Bose–Hubbard model on the maple-leaf lattice at fixed chemical potential: moment bootstrap

Each site of the infinite maple-leaf lattice (the 3.3.3.3.6 tiling, whose bonds form disjoint hexagons, disjoint triangles and dimers) holds any number of bosons, n = b†b. A site has 2 hexagon bonds, 2 triangle bonds and 1 dimer bond.
H = −Σ_hexagon (b_i†b_j + h.c.) − ½ Σ_triangle (b_i†b_j + h.c.) − ½ Σ_dimer (b_i†b_j + h.c.) + 4 Σ n_i(n_i − 1) − 3 Σ n_i.
Bound e, the lowest energy per site over all particle numbers.

Bounds and proved ranges are rounded outwards (lower ends down, upper ends up). Gaps come from the rounded bounds.

For a first lower bound, dropping (b_i − b_j)†(b_i − b_j) ≥ 0 from every bond leaves 4n(n − 1) − (13/2)n on each site. For n = 0, 1, 2, … this convex function starts 0, −13/2, −5, 9/2, so e ≥ −13/2.

Trial states give the upper bounds −4.187 from a mean-field product with ⟨n⟩ = 1.13 and |⟨b⟩| = 0.92; −4.238 from a product of clusters of 4 sites.

The bootstrap works with the moments of a large periodic lattice's ground state, which stays a ground state when averaged over the space group, complex conjugation and the global phase. Let 1 be a neighbour of site 0 across a hexagon bond, 2 be a neighbour across a triangle bond and 3 be a neighbour across a dimer bond, and average over the choices. Then
e = −3⟨n⟩ + 4⟨b†²b²⟩ − 2⟨b₀†b₁⟩ − ⟨b₀†b₂⟩ − ½⟨b₀†b₃⟩.
Minimizing this under constraints that the ground state obeys gives a lower bound. For any operators O, the matrix ⟨O†O′⟩ is positive (positivity), and ⟨[H, O]⟩ = 0 (stationarity). As no O can lower the energy, the matrix G(O, O′) = ½⟨O†[H, O′] + O′†[H, O]⟩ is positive too (stability). For example,
G(b, b) = 3⟨n⟩ − 8⟨b†²b²⟩ + 2⟨b₀†b₁⟩ + ⟨b₀†b₂⟩ + ½⟨b₀†b₃⟩
G(b†, b†) = −3 + 13⟨n⟩ + 8⟨b†²b²⟩ − 2⟨b₀†b₁⟩ − ⟨b₀†b₂⟩ − ½⟨b₀†b₃⟩
G(n, n) = 2⟨b₀†b₁⟩ + ⟨b₀†b₂⟩ + ½⟨b₀†b₃⟩
G(b², b²) = −2⟨b†²b²⟩ − 16⟨b†³b³⟩ + 4⟨b₀†²b₀b₁⟩ + 2⟨b₀†²b₀b₂⟩ + ⟨b₀†²b₀b₃⟩
G(b†b², b†b²) = −5⟨b†²b²⟩ − 21⟨b†³b³⟩ − 8⟨b†⁴b⁴⟩ + 4⟨b₀†²b₀b₁⟩ + 2⟨b₀†²b₀b₂⟩ + ⟨b₀†²b₀b₃⟩ + 2⟨b₀†³b₀²b₁⟩ + ⟨b₀†³b₀²b₂⟩ + ½⟨b₀†³b₀²b₃⟩
G(b†², b†²) = 4 + 104⟨n⟩ + 98⟨b†²b²⟩ + 16⟨b†³b³⟩ − 8⟨b₀†b₁⟩ − 4⟨b₀†b₂⟩ − 2⟨b₀†b₃⟩ − 4⟨b₀†²b₀b₁⟩ − 2⟨b₀†²b₀b₂⟩ − ⟨b₀†²b₀b₃⟩
G(b, b†b²) = −5⟨b†²b²⟩ − 8⟨b†³b³⟩ + 2⟨b₀†²b₀b₁⟩ + ⟨b₀†²b₀b₂⟩ + ½⟨b₀†²b₀b₃⟩

The first rung is positivity for the operators 1, b₀², b₀³, and b, b† and n on site 0 and its 5 neighbours. Later rungs add stationarity and stability, which grow with the moments in use, and these groups of operators with their adjoints (not counting any that the first rung has):
hops (10 operators): b_i†b_j, n_j on bonds at site 0
far (48 operators): b within three steps
cubics (52 operators): b_i, n_i b_i, n_i b_j, b_i†b_j² on the hops' bonds
pairs (21 operators): b_i², b_i b_j there
quartics (31 operators): b_i†²b_i², b_i†²b_i b_j, n_i n_j there
integers: ⟨O†(n₀ − m)(n₀ − m − 1)O′⟩ is positive, for m = 0…3 and O of degree 2 or less
Each dual certificate is checked in interval arithmetic. Its residual is controlled by a priori bounds ⟨b†ᵏbᵏ⟩ ≤ 1.9, 1.5, 0.97, 0.85, … for k = 1, 2, …, which follow from G(bᵏ, bᵏ) ≥ 0.

Each row keeps the earlier constraints. Where there was a choice, the first column shows the gap that each candidate would leave, and the best was taken. Gaps to −4.238 are relative to the size of the best trial state's hopping energy, which is 3.00.
gap if added | added | moments | largest matrix | e ≥ | gap | seconds (other candidates excluded)
– | first rung | 19 | 7 | −6.891 | 88% | 0.02
– | stationarity and stability | 42 | 7 | −6.891 | 88% | 0.03
hops 23%, far 88%, cubics 20%, pairs 88%, quartics 61%, integers 75% | cubics | 278 | 32 | −4.848 | 20% | 0.2
hops 13%, far 20%, pairs 19%, quartics 12%, integers 16% | quartics | 642 | 38 | −4.609 | 12% | 0.4
hops 9.6%, far 11%, pairs 12%, integers 12% | hops | 2227 | 48 | −4.527 | 9.6% | 10
far 7.2%, pairs 9.6%, integers 9.5% | far | 4377 | 56 | −4.454 | 7.2% | 50
pairs 7.2%, integers 7.1% | integers | 4377 | 56 | −4.451 | 7.1% | 50
– | pairs | 4377 | 56 | −4.448 | 7.0% | 59
The last rung has 578 stationarity equations. Its gap is 15% without stability, 13%* without quartics, 10% without hops, 10% without cubics, 9.4% without far, 7.2% without integers, 7.1% without stationarity and 7.1% without pairs. An asterisk means that the solver stalled short of the optimum, and the entry is the best that was certified with those constraints or some of them.

Some optimal moments of the first and last rungs follow. They are uncertified, and quantities at an optimum use their unrounded values. Extremizing a moment on the last rung, with the energy held below the best trial state's, proves a range for it. A dash marks a first-rung moment that isn't in e, or a range that wasn't calculated.
moment | first rung | last rung | proved range
⟨n⟩ | 1.31 | 1.14 | 1.02 to 1.24
⟨b†²b²⟩ | 0.41 | 0.52 | 0.31 to 0.67
⟨b₀†b₁⟩ | 1.31 | 0.89 | 0.66 to 0.99
⟨b₀†b₂⟩ | 1.312 | 0.862 | –
⟨b₀†b₃⟩ | 1.312 | 0.864 | –
⟨n₀n₁⟩ | – | 1.231 | –
⟨b†³b³⟩ | – | 0.083 | –
At the last optimum, G(b, b†b²)² ≤ G(b, b) G(b†b², b†b²) reads 0.837² ≤ 2.39 × 1.06. The density is strictly between 1 and 2, which excludes a Mott insulator of integer filling. In all, −4.448 ≤ e ≤ −4.238. Fitted to the last rung's moments, the operator A ≈ b₀ + 1.26n₀b₀ − 0.49 Σ_hexagon b_j − 0.22 Σ_triangle b_j − 0.22 Σ_dimer b_j + 0.054n₀ Σ_hexagon b_j + 0.035n₀ Σ_triangle b_j + 0.042n₀ Σ_dimer b_j − 0.23 Σ_hexagon n_j b_j − 0.093 Σ_triangle n_j b_j − 0.088 Σ_dimer n_j b_j has ⟨A†A⟩ = 0.00076 before rounding, against 1.1 for its first term alone, so its square is a nearly tight constraint.

With stationarity, stability, cubics, quartics and hops added, at other chemical potentials:
coefficient of Σ n | e ≥ | trial state's e | ⟨n⟩
1 | −0.94 | −0.76 | 0.42 to 0.77
−1 | −2.50 | −2.22 | 0.70 to 1.06
−5 | −7.09 | −6.75 | 1.20 to 1.57
−7 | −10.16 | −9.79 | 1.47 to 1.83